A band-filling lower bound for the Kondo lattice model on the square lattice at n = 7/8

Spin-½ electrons move on an infinite two-dimensional lattice. Each site i also has a localized spin ½, labelled i′. The bond vectors, in the lattice basis, are (1,0), (0,1). Each site has four bonds.

  H = −Σ_bonds t T_ij + Σ_sites J_K S_i·S_i′,

with T_ij = Σ_σ (c†_iσ c_jσ + h.c.), n_i = n_i↑ + n_i↓ and S_i the spin at i. Here t = 1 and J_K = 1. There are n = 7/8 electrons per site, and e is the ground-state energy per site. How well does Pauli's principle for composite fermions bound e?

Bounds are rounded outwards (lower ones down, upper ones up). Gaps and percentages come from the printed numbers.

All sites are equivalent, so a ground state averaged over lattice symmetries and spin rotations has ⟨n_iσ⟩ = 7/16. Let F_i = (S_i′·σ)c_i, with σ the Pauli matrices, and y = S_i·S_i′. Summed over spin, c†F = 2y and F†F = (3/4)n_i − 2y. The mean anticommutators are 1 for c and 3/4 − 2⟨y⟩ for F, with no cross term, and ⟨y⟩ ≥ −21/32 makes the latter at most 33/16. For any μ and λ, H − (μ − 3λ/4)N is a quadratic form in (c, F), and each level ε of the hopping matrix gives it the block [[ε − μ, 0.25 + λ/2], [0.25 + λ/2, λ]]. Since 0 ≤ A†A ≤ {A, A†} for any sum A of these operators, the matching block of occupations lies between 0 and diag(1, 33/16). Its least energy f is the sum of the negative eigenvalues of that diagonal matrix times the form's block. They solve E² − τE + D = 0, with τ the product's trace and D its determinant. With both spins,
  e ≥ 0.875μ − (21/32)λ + 2 avg f(ε),
where avg is the mean over the levels.

The band is ε = −2 cos k₁ − 2 cos k₂. Let w sum the products of t over the walks of j steps from the origin to each site. By j:
    1: 1 on (−1,0), (0,−1), (0,1), (1,0). Σw² = 4.
    2: 4 on (0,0); 2 on (−1,−1), (−1,1), (1,−1), (1,1); 1 on (−2,0), (0,−2), (0,2), (2,0). Σw² = 36.
    3: 9 on (−1,0), (0,−1), (0,1), (1,0); 3 on (−2,−1), (−2,1), (−1,−2), (−1,2), (1,−2), (1,2), (2,−1), (2,1); 1 on (−3,0), (0,−3), (0,3), (3,0). Σw² = 400.
    4: 36 on (0,0); 24 on 4 sites; 16 on 4 sites; 6 on 4 sites; 4 on 8 sites; 1 on 4 sites. Σw² = 4900.
    5: 100 on 4 sites; 50 on 8 sites; 25 on 4 sites; 10 on 8 sites; 5 on 8 sites; 1 on 4 sites. Σw² = 63504.
    6: 400 on (0,0); 300 on 4 sites; 225 on 4 sites; 120 on 4 sites; 90 on 8 sites; 36 on 4 sites; 20 on 4 sites; 15 on 8 sites; 6 on 8 sites; 1 on 4 sites. Σw² = 853776.
The moment M_j = avg ε^j is (−1)^j w at the start, and M_2j = Σw². So M_2 = 4, M_4 = 36, M_6 = 400 and M_8 = 4900, and odd ones vanish.

A site's |t| add up to 4, so x = ε/4 lies in [−1, 1], and any polynomial p(x) ≤ f there gives a bound. It suffices that p ≤ 0, p ≤ τ and p² − τp + D ≥ 0, which exact root isolation confirms. The mean of x^j is M_j/4^j.
  μ = −0.3, λ = 0: τ = ε + 0.3, D = −33/256, p = −1.865x² + 1.72x − 0.457, and −0.2625 + 2(−0.457 − 1.865 × 0.25) gives e ≥ −2.1090.
  μ = −0.4, λ = 0: τ = ε + 0.4, D = −33/256, p = 1.082x⁴ + 0.31x³ − 2.607x² + 1.493x − 0.308, and −0.35 + 2(−0.308 − 2.607 × 0.25 + 1.082 × 0.140625) gives e ≥ −1.9652.
  μ = −0.4, λ = 0.1: τ = ε + 0.60625, D = 0.20625ε − 0.103125, p = −2.145x⁶ − 0.373x⁵ + 4.062x⁴ + 0.623x³ − 3.681x² + 1.543x − 0.181, and −133/320 + 2(−0.181 − 3.681 × 0.25 + 4.062 × 0.140625 − 2.145 × 25/256) gives e ≥ −1.8947.
For the last, with each entry rounded from its exact value:
ε | τ | D | roots | f | p
−4 | −3.394 | −0.928 | −3.648, 0.254 | −3.648 | −3.738
−3 | −2.394 | −0.722 | −2.665, 0.271 | −2.665 | −2.680
−2 | −1.394 | −0.516 | −1.698, 0.304 | −1.698 | −1.719
−1 | −0.394 | −0.309 | −0.787, 0.393 | −0.787 | −0.791
0 | 0.606 | −0.103 | −0.138, 0.745 | −0.138 | −0.181
1 | 1.606 | 0.103 | 0.067, 1.539 | 0 | −0.001
2 | 2.606 | 0.309 | 0.125, 2.482 | 0 | −0.043
3 | 3.606 | 0.516 | 0.149, 3.457 | 0 | −0.017
4 | 4.606 | 0.722 | 0.162, 4.444 | 0 | −0.152

Upper bounds come from trial states. Uncorrelated sites, filled at random so as to minimize just the on-site terms, have energy −0.65625. A Fermi sea among frozen local spins (hardly any net spin) gives e ≤ −1.6318. Separate strips holding 3/4 of the bonds, in matrix-product states of bond dimension 50, give e ≤ −1.4844. A gap is the distance from a lower bound to −1.6318, relative to the energy −0.65625 + 1.6318 ≈ 0.9756 gained over the uncorrelated sites.

Higher degrees use longer walks:
highest degree allowed | μ | λ | lower bound | gap | seconds
2 | −0.3 | 0 | −2.1090 | 49% | 0.2
4 | −0.4 | 0 | −1.9652 | 34% | 0.2
6 | −0.4 | 0.1 | −1.8947 | 27% | 0.3
8 | −0.4 | 0.06 | −1.8433 | 22% | 0.3
12 | −0.36 | 0.03 | −1.8308 | 20% | 0.4
16 | −0.38 | 0.04 | −1.8256 | 20% | 0.5
24 | −0.39 | 0.04 | −1.8239 | 20% | 0.8

Bounding the two parts of H separately gives −1.6222 for the free band (at degree 24) and −21/32 for the on-site term, or −2.2785 together, a gap of 66%. The table's last row closes 70% of that. With λ = 0, which leaves out the identity for F†F, degree 24 gives −1.8454 in place of −1.8239.

Anderson's bound instead spreads one cell of H − μN over equivalent terms of an operator h on the sites 00 01 10 11, numbered from 1, and takes its lowest level over all particle numbers. Sites are named by position, so 10 is the site at (1,0). The best weights, at μ = −0.47, round to
  h = −2(T_12 + T_13 + T_24 + T_34)/4 + (S_1·S_1′ + S_2·S_2′ + S_3·S_3′ + S_4·S_4′)/4 + 0.47(n_1 + n_2 + n_3 + n_4)/4.
With 0, 1, 2, … electrons the lowest levels are about 0.00, −0.99, −1.793, −1.813, −1.814, −1.58, −1.32, −0.28, 0.94. The proved minimum gives e ≥ −1.8142 − 0.47 × 0.875 ≥ −2.2255. A separate certificate, not shown, has less rounded coefficients, and its own minimum over all particle numbers gives −2.2249.
Below, n varies, and new upper bounds are from mean-field states.
n | separate parts | degree 24 | cluster | upper bound
1/4 | −1.0080 | −0.8790 | −1.1052 | −0.8231
1/2 | −1.6957 | −1.4257 | −2.0284 | −1.3247
3/4 | −2.1324 | −1.7383 | −2.1657 | −1.5729
7/8 | −2.2785 | −1.8239 | −2.2249 | −1.6318
1 | −2.3874 | −1.8670 | −2.2842 | −1.6667
The cluster never beats the degree-24 bound here.

Result: −1.8239 ≤ e ≤ −1.6318, a gap of 20%. The lower bound comes from band filling at degree 24, by a separate certificate that is not shown.